Diamagnetism and the Landau bound combined

(a) A particle in the plane has H = Π² + V, where Π = p − A and ħ = 2m = 1. The field curl A is B = 3r² + 8, and V = r². Enclose its lowest energy E₀ over all angular momenta.
(b) As in (a), with V = 2r².
(c) As in (a), with V = 4r².

Bounds are rounded outwards (lower ones down, upper ones up). Gaps and percentages come from the rounded numbers as printed.

(a) As [Π₁, Π₂] = iB, Π² − B is a square. By the diamagnetic inequality also Π² ≥ div W − W² for any radial field W, with div W = W′ + W/r. Mixing them in shares θ and 1 − θ gives H ≥ U = V + θB + (1 − θ)(div W − W²).

θ = 1 has U = 4r² + 8, and so E₀ ≥ 8.

θ = 0 with W = r has
  U = r² + (2 − r²) = 2
so E₀ ≥ 2.

θ = 9/10 with W = 6r has
  U = r² + (9/10)(3r² + 8) + (1/10)(12 − 36r²) = r²/10 + 42/5
  U − 42/5 = r²/10 ≥ 0
so E₀ ≥ 42/5 = 8.4.

Upper bound. Take A azimuthal, of size 3r³/4 + 4r. Radial states see the potential 9r⁶/16 + 6r⁴ + 17r². The state ψ = e^(−ar²/2) has ⟨rⁿ⁺²⟩/⟨rⁿ⟩ = (n + 2)/(2a), and kinetic energy a. So ⟨H⟩ = a + 27/(8a³) + 12/a² + 17/a, which has a minimum near a = 4.74, and a = 14/3 gives E₀ ≤ 14/3 + 729/21952 + 27/49 + 51/14 < 8.894.

So 8.400 ≤ E₀ ≤ 8.894, a gap of 5.7% of ⟨Π²⟩ (8.67). Numerically (uncertified) E₀ ≈ 8.8833. On the same scale the lower bounds 8.000, 2.000 and 8.400 miss it by 10%, 79% and 5.6%, and the upper by 0.12%.

(b) θ = 1 has U = 5r² + 8, and so E₀ ≥ 8.

θ = 0 with W = r + 1/2 has
  U = 2r² + (−r² − r + 7/4 + 1/(2r)) = r² − r + 7/4 + 1/(2r)
  r(U − 13/6) = r³ − r² − 5r/12 + 1/2 = (r − 5/6)²(r + 2/3) + 1/27 ≥ 0
so E₀ ≥ 13/6 > 2.166.

θ = 9/10 with W = 20r/3 has
  U = 2r² + (9/10)(3r² + 8) + (1/10)(40/3 − 400r²/9) = 23r²/90 + 128/15
  U − 128/15 = 23r²/90 ≥ 0
so E₀ ≥ 128/15 > 8.533.

Upper bound. Take A azimuthal, of size 3r³/4 + 4r. Radial states see the potential 9r⁶/16 + 6r⁴ + 18r². The state ψ = e^(−ar²/2) has ⟨rⁿ⁺²⟩/⟨rⁿ⟩ = (n + 2)/(2a), and kinetic energy a. So ⟨H⟩ = a + 27/(8a³) + 12/a² + 18/a, which has a minimum near a = 4.84, and a = 5 gives E₀ ≤ 5 + 27/1000 + 12/25 + 18/5 = 9107/1000 = 9.107.

So 8.533 ≤ E₀ ≤ 9.107, a gap of 6.6% of ⟨Π²⟩ (8.68). Numerically (uncertified) E₀ ≈ 9.0928. On the same scale the lower bounds 8.000, 2.166 and 8.533 miss it by 13%, 80% and 6.4%, and the upper by 0.16%.

(c) θ = 1 has U = 7r² + 8, and so E₀ ≥ 8.

θ = 0 with W = 2r has
  U = 4r² + (4 − 4r²) = 4
so E₀ ≥ 4.

θ = 9/10 with W = 8r has
  U = 4r² + (9/10)(3r² + 8) + (1/10)(16 − 64r²) = 3r²/10 + 44/5
  U − 44/5 = 3r²/10 ≥ 0
so E₀ ≥ 44/5 = 8.8.

Upper bound. Take A azimuthal, of size 3r³/4 + 4r. Radial states see the potential 9r⁶/16 + 6r⁴ + 20r². The state ψ = e^(−ar²/2) has ⟨rⁿ⁺²⟩/⟨rⁿ⟩ = (n + 2)/(2a), and kinetic energy a. So ⟨H⟩ = a + 27/(8a³) + 12/a² + 20/a, which has a minimum near a = 5.02, and a = 5 gives E₀ ≤ 5 + 27/1000 + 12/25 + 4 = 9507/1000 = 9.507.

So 8.800 ≤ E₀ ≤ 9.507, a gap of 8.1% of ⟨Π²⟩ (8.70). Numerically (uncertified) E₀ ≈ 9.5001. On the same scale the lower bounds 8.000, 4.000 and 8.800 miss it by 17%, 63% and 8.0%, and the upper by 0.079%.